The low levels of HeH₄⁵⁺ as a centred square

Nucleus 1 (charge 2) is at (0,0,0); nuclei 2–5 (charge 1) are at height z = 0, 2.5 from the z axis, at azimuths 0°, 90°, 180° and 270°. They are held fixed. An electron in ℝ³, at distances r₁, …, r₅ from them, has H = −½Δ − 2/r₁ − 1/r₂ − 1/r₃ − 1/r₄ − 1/r₅ in atomic units. Which levels lie below −1.62, and in what order?

Bounds are rounded outwards (lower ones down, upper ones up). Gaps come from the printed bounds.

The point group D₄h makes the sites within {2–5} equivalent. Its 10 symmetry sectors are named here by a function that belongs to each, about the centroid, (s) being the invariant one and φ the azimuth; (x,y) and (xz) are 2-fold. The second level of (s) is called 2(s). One s orbital on each of the 5 sites spans 2×(s), (x,y) and (x²−y²), and the 15 p orbitals span (s), 3×(x,y), 2×(z), (xy), (xz), (x²−y²), (z(x²−y²)) and (sin 4φ).

The table gives the distances Rᵢⱼ and, from their unrounded values, the potential of the other charges Zⱼ and ⟨H⟩ (rounded up) in each nucleus's own 1s orbital.
site | to 1 | to 2 | to 3 | to 4 | to 5 | Σ Zⱼ/Rᵢⱼ | 1s energy
1 | 0 | 2.5 | 2.5 | 2.5 | 2.5 | 1.60 | −3.59
2 | 2.5 | 0 | 3.54 | 5 | 3.54 | 1.57 | −2.04

By Birman–Schwinger, the levels below −(1.8)²/2 are as many as the eigenvalues above 1.8 of Σ ZᵢPᵢₙ/n, where Zᵢ is site i's charge and Pᵢₙ projects on its shell n of Sturmians (hydrogen orbitals with exponent 1.8) in the inner product of −½Δ + 1.62. Past shell N, replacing 1/n by 0 can only lower that count, and by 1/(N+1) only raise it. The larger count is finite once 6/(N+1) < 1.8, from N = 3 on. Interval arithmetic gives these numbers of levels in each sector, and of states in all:
N | (s) | (x,y) | (z) | (x²−y²) | others | states | time
2 | ≥1 | ≥0 | ≥0 | ≥0 | ≥0 | ≥1 | 8 ms
3 | 1–3 | 0–3 | 0–1 | 0–1 | 0–2 | 1–14 | 30 ms
4 | 1–3 | 1–2 | 0–1 | 0–1 | 0 | 3–9 | 30 ms
6 | 2 | 1 | 1 | 1 | 0 | 6 | 50 ms
So exactly 6 states, not counting spin, lie below −1.62.

Moving the exponent from 1.8 until a count changes encloses each level E.
level | N=4 (50 ms) | N=8 (0.1 s) | N=16 (1.5 s) | functions | last gap/(−E)
1(s) | [−4.04, −2.97] | [−3.67, −3.51] | [−3.613, −3.586] | 584 | 0.8%
2(s) | [−2.37, −1.52] | [−2.130, −2.042] | [−2.100, −2.085] | 584 | 0.7%
1(x,y) | [−2.33, −1.77] | [−2.195, −2.166] | [−2.1858, −2.1823] | 1020 | 0.2%
1(z) | [−1.92, −1.57] | [−1.862, −1.851] | [−1.85918, −1.85853] | 492 | 0.03%
1(x²−y²) | [−2.18, −1.34] | [−1.915, −1.851] | [−1.8936, −1.8855] | 544 | 0.4%
Of 9 pairs of levels in different sectors, these columns order 3, 8 and 9. N = 16 proves 1(s) < 1(x,y) < 2(s) < 1(x²−y²) < 1(z). For the ground level, the first table's −3.59 is a better ceiling.

The first excitation, to 1(x,y), costs between 1.40 and 1.44.

With all lengths times 2, N = 16 gives 1(s) in [−2.842, −2.743], 1(x,y) in [−1.3697, −1.3603], 2(s) in [−1.376, −1.353], 1(x²−y²) in [−1.305, −1.282] and 1(z) in [−1.2602, −1.2562]. These enclosures don't show that any pair changes order.